The order of the low levels of H₈⁶⁺ (regular octagon, R = 1.25 bohr)

Two electrons move in the continuum around fixed nuclei: H(1), H(2), H(3), H(4), H(5), H(6), H(7) and H(8) go round a regular octagon of side R, where R = 1.25. In atomic units Ĥ = h₁ + h₂ + 1/r₁₂, with h = −∇²/2 − 1/r_H(1) − 1/r_H(2) − 1/r_H(3) − 1/r_H(4) − 1/r_H(5) − 1/r_H(6) − 1/r_H(7) − 1/r_H(8). Energies omit the nuclear repulsion, 8·1/1.25 + 8·1/2.31 + 8·1/3.018 + 4·1/3.266 ≈ 13.739. The point group is D8h, with H(1) at (1.63, 0, 0) and the others placed by symmetry. Levels are numbered 1¹A₁g, 2¹A₁g, … in each sector. How much of their order can be proved?

Bounds are rounded outwards (lower ones down, upper ones up). Gaps come from the printed numbers.

The states of h below −1.56 are counted by the eigenvalues above 1 of its Birman–Schwinger kernel. Expanding that in 1120 Sturmians, with a bound on the rest, shows that eigenvalue number 25 is at most 0.982, so there are only 24: 4×a₁g + 3×e₁u + 2×e₂g + 3×a₂u + e₁g + e₃u + e₂u + b₁g. Gaussian orbitals |i⟩ approximate those, and e₁g + a₁g + e₃u + e₁u + b₁g more allow for correlation. Bounds on their residuals prove h ≥ Σ eᵢ|i⟩⟨i| − 1.56(1 − P), where P projects on all 32. These are the main ones used below, with their radius about the centre of charge and their e:

orbital | √⟨r²⟩ | e
1a₁g | 1.52 | −4.369
1e₁u | 1.74 | −3.895
1e₂g | 1.96 | −3.178
1a₂u | 1.88 | −2.911
2a₁g | 2.0 | −2.752
1e₁g | 2.3 | −2.372
1e₃u | 2.3 | −2.343

Without repulsion a configuration has its bare energy, the sum of its e. A state with an electron outside P is only known to lie above −4.369 − 1.56 = −5.929, a ceiling on every bound from these orbitals. Bazley's projection restores part of the repulsion: by Cauchy–Schwarz, 1/r₁₂ is at least the operator that is (Q r₁₂ Q)⁻¹ on a set Q of configurations and 0 elsewhere, so that replacement lowers every level. Here Q holds all 1024 products, and the true Ĥ in the same space gives upper bounds (55 s). Each gap is relative to the level's distance below the one-electron ion at −4.367.

level | leading configuration (uncertified) | its bare energy | lower | upper | gap
1¹A₁g | (1a₁g)² 94% | −4.369 − 4.369 = −8.738 | −8.178 | −8.161 | 0.45%
1³E₁u | 1a₁g 1e₁u 99% | −4.369 − 3.895 = −8.264 | −7.850 | −7.842 | 0.23%
1¹E₁u | 1a₁g 1e₁u 94% | −4.369 − 3.895 = −8.264 | −7.605 | −7.570 | 1.1%
1¹E₂g | (1e₁u)² 77% | −3.895 − 3.895 = −7.790 | −7.357 | −7.348 | 0.30%
1³A₂g | (1e₁u)² 99% | −3.895 − 3.895 = −7.790 | −7.332 | −7.321 | 0.37%
2¹A₁g | (1e₁u)² 90% | −3.895 − 3.895 = −7.790 | −7.181 | −7.134 | 1.7%
1³E₂g | 1a₁g 1e₂g 98% | −4.369 − 3.178 = −7.547 | −7.094 | −7.078 | 0.59%
2¹E₂g | 1a₁g 1e₂g 73% | −4.369 − 3.178 = −7.547 | −6.918 | −6.853 | 2.6%
1³A₂u | 1a₁g 1a₂u 98% | −4.369 − 2.911 = −7.280 | −6.836 | −6.822 | 0.57%
1¹A₂u | 1a₁g 1a₂u 95% | −4.369 − 2.911 = −7.280 | −6.764 | −6.736 | 1.2%
1³E₃u | 1e₁u 1e₂g 97% | −3.895 − 3.178 = −7.073 | −6.725 | −6.718 | 0.30%
1³A₁g | 1a₁g 2a₁g 97% | −4.369 − 2.752 = −7.121 | −6.669 | −6.651 | 0.79%
2³E₁u | 1e₁u 1e₂g 98% | −3.895 − 3.178 = −7.073 | −6.613 | −6.593 | 0.90%
3¹A₁g | 1a₁g 2a₁g 92% | −4.369 − 2.752 = −7.121 | −6.577 | −6.530 | 2.2%
2¹E₁u | 1e₁u 1e₂g 86% | −3.895 − 3.178 = −7.073 | −6.540 | −6.489 | 2.4%
1¹E₃u | 1e₁u 1e₂g 69% | −3.895 − 3.178 = −7.073 | −6.538 | −6.513 | 1.2%
1¹E₁g | 1e₁u 1a₂u 57% | −3.895 − 2.911 = −6.806 | −6.422 | −6.413 | 0.44%
1³E₁g | 1e₁u 1a₂u 67% | −3.895 − 2.911 = −6.806 | −6.392 | −6.380 | 0.60%
2³E₁g | 1a₁g 1e₁g 67% | −4.369 − 2.372 = −6.741 | −6.298 | −6.278 | 1.0%
2³E₃u | 1a₁g 1e₃u 96% | −4.369 − 2.343 = −6.712 | −6.276 | −6.245 | 1.7%

The same calculation puts every other level at −6.224 or above, so exactly 4·1 + 6·2 + 3·3 + 7·6 = 67 states lie lower, counting each level's spin and spatial degeneracy. The proved order is 1¹A₁g < 1³E₁u < 1¹E₁u < 1¹E₂g < 1³A₂g < 2¹A₁g < 1³E₂g < 2¹E₂g < 1³A₂u < 1¹A₂u < 1³E₃u < 1³A₁g < 2³E₁u < {3¹A₁g, 2¹E₁u, 1¹E₃u} < 1¹E₁g < 1³E₁g < 2³E₁g < 2³E₃u, with overlapping enclosures in braces. Repulsion puts 2³E₁u below 3¹A₁g, although 1e₁u 1e₂g starts 0.048 above 1a₁g 2a₁g.

Separate Temple–Lehmann bounds with correlated Gaussians narrow 1¹A₁g to [−8.1633063, −8.1632157], 1³E₁u to [−7.842855, −7.842674], 1¹E₁u to [−7.575992, −7.575531], 1¹E₂g to [−7.34957, −7.34928] and 2¹E₂g to [−6.86672, −6.86613].

Where one configuration makes up at least half of both a triplet and a singlet of the same symmetry, the best of these enclosures test Hund's rule. The means are those of the pure configuration in each spin:

configuration | levels | ⟨r₁₂⟩ | ⟨1/r₁₂⟩ | singlet − triplet | lower level
1a₁g 1e₁u | 1³E₁u, 1¹E₁u | 2.58, 1.68 | 0.432, 0.775 | [0.266682, 0.267324] | triplet
1a₁g 1e₂g | 1³E₂g, 2¹E₂g | 2.36, 2.24 | 0.482, 0.633 | [0.21128, 0.22787] | triplet
1a₁g 1a₂u | 1³A₂u, 1¹A₂u | 2.41, 2.11 | 0.475, 0.597 | [0.058, 0.100] | triplet
1e₁u 1e₂g | 1³E₃u, 1¹E₃u | 2.99, 1.85 | 0.369, 0.729 | [0.180, 0.212] | triplet
1a₁g 2a₁g | 1³A₁g, 3¹A₁g | 2.36, 2.22 | 0.490, 0.646 | [0.074, 0.139] | triplet
1e₁u 1e₂g | 2³E₁u, 2¹E₁u | 2.44, 2.39 | 0.489, 0.609 | [0.053, 0.124] | triplet
1e₁u 1a₂u | 1³E₁g, 1¹E₁g | 2.43, 2.39 | 0.472, 0.522 | [−0.042, −0.021] | singlet